The Neumann gap of a polyomino of 16 squares

· · · · A · · · ·
· · · · B C · · ·
· D E F G H I J K
L M N O P · · · ·

With ∂ψ/∂n = 0 on the boundary of these 16 unit squares, the continuum −∇² has λ₁ = 0. Bound λ₂. Where does the comparison with a graph lose?

Bounds are rounded outwards (lower ones down, upper ones up). Widths come from the printed bounds.

Let m be the mean of ψ on a square. Over adjacent pairs, Σ(m − m′)² ≤ ∫|∇ψ|², and the variance within the squares is at most ∫|∇ψ|²/π². Adding the variances between and within them gives 1/λ₂ ≤ 1/a + 1/π², where a is the gap of the squares' graph Laplacian.

Dropping CH, DM, EN and FO leaves a tree. Join every pair of squares by its path. By Cauchy–Schwarz, 16/a is at most the largest total length of the paths through one link.

link | smaller side | sizes | each side's summed distances to it | total length
GP | LMNOP | 5, 11 | 10, 21 | 5×11 + 11×10 + 5×21 = 270
OP | LMNO | 4, 12 | 6, 32 | 4×12 + 12×6 + 4×32 = 248
GH | HIJK | 4, 12 | 6, 26 | 4×12 + 12×6 + 4×26 = 224
NO | LMN | 3, 13 | 3, 44 | 3×13 + 13×3 + 3×44 = 210
HI | IJK | 3, 13 | 3, 38 | 3×13 + 13×3 + 3×38 = 192
FG | DEF | 3, 13 | 3, 30 | 3×13 + 13×3 + 3×30 = 168
BG | ABC | 3, 13 | 2, 31 | 3×13 + 13×2 + 3×31 = 158
MN | LM | 2, 14 | 1, 57 | 2×14 + 14×1 + 2×57 = 156
IJ | JK | 2, 14 | 1, 51 | 2×14 + 14×1 + 2×51 = 144
EF | DE | 2, 14 | 1, 43 | 2×14 + 14×1 + 2×43 = 128
LM | L | 1, 15 | 0, 71 | 15 + 71 = 86
JK | K | 1, 15 | 0, 65 | 15 + 65 = 80
DE | D | 1, 15 | 0, 57 | 15 + 57 = 72
AB | A | 1, 15 | 0, 45 | 15 + 45 = 60
BC | C | 1, 15 | 0, 45 | 15 + 45 = 60

So a ≥ 8/135 and λ₂ ≥ 0.0589. The full Laplacian has the diagonal (1, 3, 2, 2, 3, 3, 4, 3, 2, 2, 1, 1, 3, 3, 3, 2). With 0.127 taken off it, the pivots are 0.873, 1.73, 1.29, 1.87, 2.34, 2.45, 2.63, 1.30, 1.11, 0.968, −0.160, 0.873, 1.05, 0.844, 0.519, 0.162. Only K's is negative, so a > 0.127 and λ₂ ≥ 0.125. From above, try a bilinear ψ with these corner values:

  ·   ·   ·   ·   5   4   ·   ·   ·   ·
  ·   ·   ·   ·   4   4   5   ·   ·   ·
  · −13 −12  −8  −1   4   8  16  21  23
−15 −14 −12  −8  −3   1  10  16  21  23
−15 −14 −12  −8  −4  −2   ·   ·   ·   ·

Summed from A to P, ∫|∇ψ|² = (4 + 100 + 60 + 16 + 96 + 226 + 160 + 280 + 304 + 150 + 24 + 6 + 24 + 96 + 124 + 82)/6 = 292, ∫ψ² = (652 + 316 + 1020 + 5860 + 3648 + 1012 + 82 + 1324 + 5776 + 12396 + 17436 + 7572 + 6096 + 3648 + 1252 + 184)/36 = 3793/2 and ∫ψ = −7/4. Without its mean, ψ gives λ₂ ≤ 0.154. On triangles of diameter h, Crouzeix–Raviart elements with Liu's correction, and conforming linear ones, give these lower and upper bounds:

h | edges | lower | upper | width/upper | time
1 | 109 | 0.132 | 0.155 | 15% | 6 ms
1/2 | 410 | 0.1391 | 0.1476 | 5.8% | 10 ms
1/4 | 1588 | 0.1417 | 0.1450 | 2.3% | 20 ms
1/8 | 6248 | 0.1427 | 0.1440 | 0.90% | 0.2 s (also bounding λ₃ to λ₆)

Test each step on an accurate normalized trial state, of energy 0.1434 (uncertified). Its Σ(m − m′)² is 0.1281, which is 89% of that energy. Its means carry 98.9% of the norm, and their Rayleigh quotient on the graph is 0.130, against a ≈ 0.128. The largest jumps in m are 0.16 at HI, 0.13 at GH, 0.13 at IJ and 0.12 at FG.